Ground state of a quantum graph with one independent loop and four Dirichlet ends

The wires are AB, AD, BC, CE, EF, BO, CO, DO of length 1; DG, EG, GH, AO of length 2. On each, the Hamiltonian is −d²/dx². At an end marked O, ψ = 0. At the vertices A to H, ψ is continuous and its outgoing slopes add up to zero. Bound the lowest level λ₁.

Bounds are rounded outwards (lower ones down, upper ones up), and the tabulated energies are rounded up. Gaps come from the printed bounds.

The total length is 16, and cutting EF or GH would isolate a part from O, so rearrangement onto an interval with one free end gives λ₁ ≥ π²/1024 ≥ 0.00963.

The torsion function w solves −w″ = 1. Its vertex values, named after the vertices, obey Σ(own − neighbour's)/ℓ = Σℓ/2, summed over a vertex's wires, of lengths ℓ:

5A − 2B − 2D = 4
−2A + 6B − 2C = 3
−2B + 6C − 2E = 3
−2A + 5D − G = 4
−2C + 5E − 2F − G = 4
−2E + 2F = 1
−D − E + 3G − H = 6
−G + H = 2

So (A, B, C, D, E, F, G, H) = (1492, 1238, 1631, 1704, 3064, 3261, 3960, 4748)/394.

wire | ℓ | w, with x from the first end | maximum | ∫w | ∫w²
AB | 1 | 746/197 − 57x/394 − x²/2 | 3.787 at A | 3.5478 | 12.623
AD | 1 | 746/197 + 409x/394 − x²/2 | 4.325 at D | 4.1392 | 17.158
BC | 1 | 619/197 + 295x/197 − x²/2 | 4.140 at C | 3.7242 | 13.954
CE | 1 | 1631/394 + 815x/197 − x²/2 | 7.777 at E | 6.0415 | 37.603
DG | 2 | 852/197 + 761x/197 − x²/2 | 10.05 at G | 15.0423 | 118.644
EF | 1 | 1532/197 + x − x²/2 | 8.277 at F | 8.1100 | 65.794
EG | 2 | 1532/197 + 421x/197 − x²/2 | 10.05 at G | 18.4941 | 171.922
GH | 2 | 1980/197 + 2x − x²/2 | 12.05 at H | 22.7682 | 259.906
AO | 2 | 746/197 − 176x/197 − x²/2 | 3.787 at A | 4.4535 | 12.351
BO | 1 | 619/197 − 1041x/394 − x²/2 | 3.142 at B | 1.6544 | 3.561
CO | 1 | 1631/394 − 717x/197 − x²/2 | 4.140 at C | 2.1531 | 6.065
DO | 1 | 852/197 − 1507x/394 − x²/2 | 4.325 at D | 2.2458 | 6.604

For a positive function, the least value of −w″/w is a lower bound (Barta), so λ₁ ≥ 1/max w ≥ 0.08298. As a trial state, w gives λ₁ ≤ ∫w/∫w² ≈ 92.374/726.19, at most 0.1273.

A bound on λ₂ comes from the trace of the Green function. Between vertices it is the inverse R of the conductance matrix, and 197R has the lower triangle

A: 122
B: 50 98
C: 28 47 113
D: 58 27 23 118
E: 34 43 95 42 242
F: 34 43 95 42 242 439
G: 46 35 59 80 142 142 308
H: 46 35 59 80 142 142 308 702

Setting ψ = 0 at all vertices lowers no level, and reduces Σ1/λₙ by T = Σℓ(Rᵤᵤ + Rᵤᵥ + Rᵥᵥ)/3 = (270 + 298 + 258 + 450 + 1012 + 923 + 1384 + 2636 + 244 + 98 + 113 + 118)/591 = 7804/591. It leaves the lowest levels π²/4 and π²/4. So 1/λ₁ ≤ T + 4/π², or λ₁ ≥ 0.07347, and 1/λ₂ ≤ T + 8/π² − 1/0.1273, or λ₂ ≥ 0.162.

The energy of w is 92.374/726.19 ≈ 0.1272, and its variance is 16/726.19 − 0.1272² ≈ 0.00585. Temple's bound is 0.1272 − 0.00585/(0.162 − 0.1272), which leaves nothing. Each further step solves −v″ = w and replaces w by v. The table gives its energy and variance, and Temple's bound both with λ₂ ≥ 0.162 and with λ₂ ≥ 0.459, which an exact count of levels proves.

step | upper | variance | lower, with 0.162 | with 0.459 | smaller gap/upper | time so far
1 | 0.12721 | 0.00585 | no bound | 0.1095 | 14% | <1 ms
2 | 0.11953 | 0.000152 | 0.11595 | 0.11908 | 0.38% | 2 ms
3 | 0.119201 | 7.02×10⁻⁶ | 0.119036 | 0.119180 | 0.018% | 4 ms
4 | 0.11918425 | 3.8×10⁻⁷ | 0.1191753 | 0.1191831 | 0.00096% | 6 ms